Temple's bound for BeHeH₂⁷⁺ as a piece of the face-centred cubic lattice

Nuclei 1–4, of charges 2, 1, 1, 4, are fixed at (0,0,0), (0,1,1), (1,0,1) and (2,1,1), in units of 1.2/√2. An electron in ℝ³, at distances r₁, …, r₄ from them, has H = −½Δ − 2/r₁ − 1/r₂ − 1/r₃ − 4/r₄ in atomic units. We enclose its ground energy E from a trial function's mean ⟨H⟩ and variance σ².

Bounds are rounded outwards (lower ones down, upper ones up), and gaps come from the printed numbers. Each basis's ⟨H⟩ and Eckart's numerator are rounded up, and ρ and Eckart's denominator down.

The point group is C₁, and no two sites are equivalent. The distances, which the sums use unrounded, are
site | to 1 | to 2 | to 3 | to 4 | others' charge/distance, summed | ⟨H⟩ in its 1s orbital
1 | 0 | 1.2 | 1.2 | 2.08 | 3.59 | −5.54
2 | 1.2 | 0 | 1.2 | 1.70 | 4.86 | −4.64
3 | 1.2 | 1.2 | 0 | 1.2 | 5.83 | −5.17
4 | 2.08 | 1.70 | 1.2 | 0 | 2.38 | −10.4

If ρ is at most the next level, then ⟨(H−E)(H−ρ)⟩ ≥ 0, so E ≥ ⟨H⟩ − σ²/(ρ − ⟨H⟩) once ⟨H⟩ < ρ. Birman–Schwinger with N Sturmian shells on each of the 4 sites and a bounded tail certifies these floors under the first three levels:
N | lowest | second | third | time
2 | −14.3 | −8.10 | −6.46 | 20 ms
4 | −11.7 | −6.33 | −5.20 | 30 ms
6 | −11.0 | −6.19 | −4.90 | 0.1 s
8 | −10.7 | −6.15 | −4.82 | 0.6 s
9 | −10.60 | −6.139 | −4.796 | 1.3 s
So take ρ = −6.14.

As a first trial function u, add up
4e^(−2r₄²) + 10e^(−15r₄²).
With T = −½Δ and V = T − H, normalized u has ⟨T⟩ = 6.86, ⟨V⟩ = 16.88, ‖Tu‖² = 159.2, 2⟨Tu,Vu⟩ = 448.3 and ⟨V²⟩ = 464.6. So ⟨H⟩ is in [−10.02, −10.01] and σ² = ‖Hu‖² − ⟨H⟩² ≈ 159.2 − 448.3 + 464.6 − 100.2, from unrounded integrals, is at most 75.3, which gives E ≥ −10.02 − 75.3/3.87 ≥ −29.5.

Now give each site Gaussians with exponents 0.4×2.5ʲ, j = 0–31 for s, 1–10 for p, 1–6 for d and 2–4 for f; the interval integrals take 4.2 s. Temple uses the Ritz vector, and Lehmann's bound is Temple's maximized over the basis, which grows in j or in angular momentum, whichever gives the smaller σ². The split is the percentage of σ² within 0.03 of a site, from 0.03 to 0.3, and beyond 0.3 (uncertified).
basis | size | ⟨H⟩ | σ² ≤ | split | Temple | Lehmann | its gap/(−E)
s, j≤3 | 16 | −9.705 | 64.9 | 40/53/7 | −27.91 | −18.41 | 84%
s, j≤6 | 28 | −10.37 | 46.0 | 88/12/<1 | −21.3 | −15.7 | 51%
s, j≤10 | 44 | −10.39 | 9.21 | 98/1/1 | −12.6 | −12.1 | 16%
s, j≤15 | 64 | −10.390 | 1.08 | 89/1/10 | −10.65 | −10.64 | 2.4%
s, j≤20 | 84 | −10.3909 | 0.222 | 44/7/49 | −10.444 | −10.438 | 0.45%
sp, j≤20 | 204 | −10.4047 | 0.105 | 92/1/7 | −10.430 | −10.429 | 0.23%
sp, j≤25 | 224 | −10.40471 | 0.0182 | 54/4/42 | −10.4090 | −10.4087 | 0.038%
sp, j≤31 | 248 | −10.40471 | 0.00907 | 9/7/84 | −10.4069 | −10.4065 | 0.017%
spd, j≤31 | 368 | −10.405130 | 0.00188 | 35/9/56 | −10.40558 | −10.40554 | 0.0039%
spdf, j≤31 | 452 | −10.405145 | 0.00138 | 47/9/44 | −10.40547 | −10.40546 | 0.0030%
In the last row Temple's bound is 0.00138/4.27 ≈ 0.00032 under ⟨H⟩, and beats the Sturmian floor −10.60.

Raising the top exponent from 3815 to 372529 divides σ² by 8.5 and lifts Temple's bound by 2.0, while the unrounded ⟨H⟩ moves by 9×10⁻⁵. A missing cusp costs variance in proportion to (charge × ψ)² at the site. The best ψ has |ψ| = 0.0093 at {1}, |ψ| = 0.015 at {2}, |ψ| = 0.087 at {3} and |ψ| = 4.5 at {4}, which, counting every site, predicts shares of <1%, <1%, <1% and 100%; within 0.03 of the sites, the row s, j≤10 has <1%, <1%, <1% and 100%. In the row s, j≤3, Lehmann's vector cuts Temple's error, measured from −10.405145, 2.2-fold although only 40% of it is the wanted state; 47% is the last row's second Ritz state, at −6.11.

Leaving out some of the 452 functions moves the two unrounded bounds as follows:
left out | ⟨H⟩ rises by | Lehmann falls by
j>10 | 9.0×10⁻⁵ | 0.98
exponents up to 1 | 0.0084 | 0.011
p | 0.0054 | 0.0065
d | 0.00035 | 0.00092
f | 1.6×10⁻⁵ | 8.2×10⁻⁵
those on {1} | 8.9×10⁻⁶ | 9.7×10⁻⁶
those on {2} | 1.1×10⁻⁵ | 3.8×10⁻⁵
those on {3} | 0.00035 | 0.00059
those on {4} | 2.8 | 2.1

With ρ = −8.1 from N = 2, Temple's last gap would be 0.00060 in place of 0.00032. Lehmann's method with two levels under ρ = −4.8 gives E ≥ −10.40538. Its floor for the second level, with the second Ritz value, puts that level in [−6.1145, −6.1133], which is [4.2906, 4.2921] above E. By Eckart's inequality, at most (⟨H⟩ − E)/(ρ − E) ≤ 0.00024/4.26 ≤ 5.7×10⁻⁵ of the last Ritz vector's squared norm lies outside the true state. Altogether −10.40538 ≤ E ≤ −10.405145.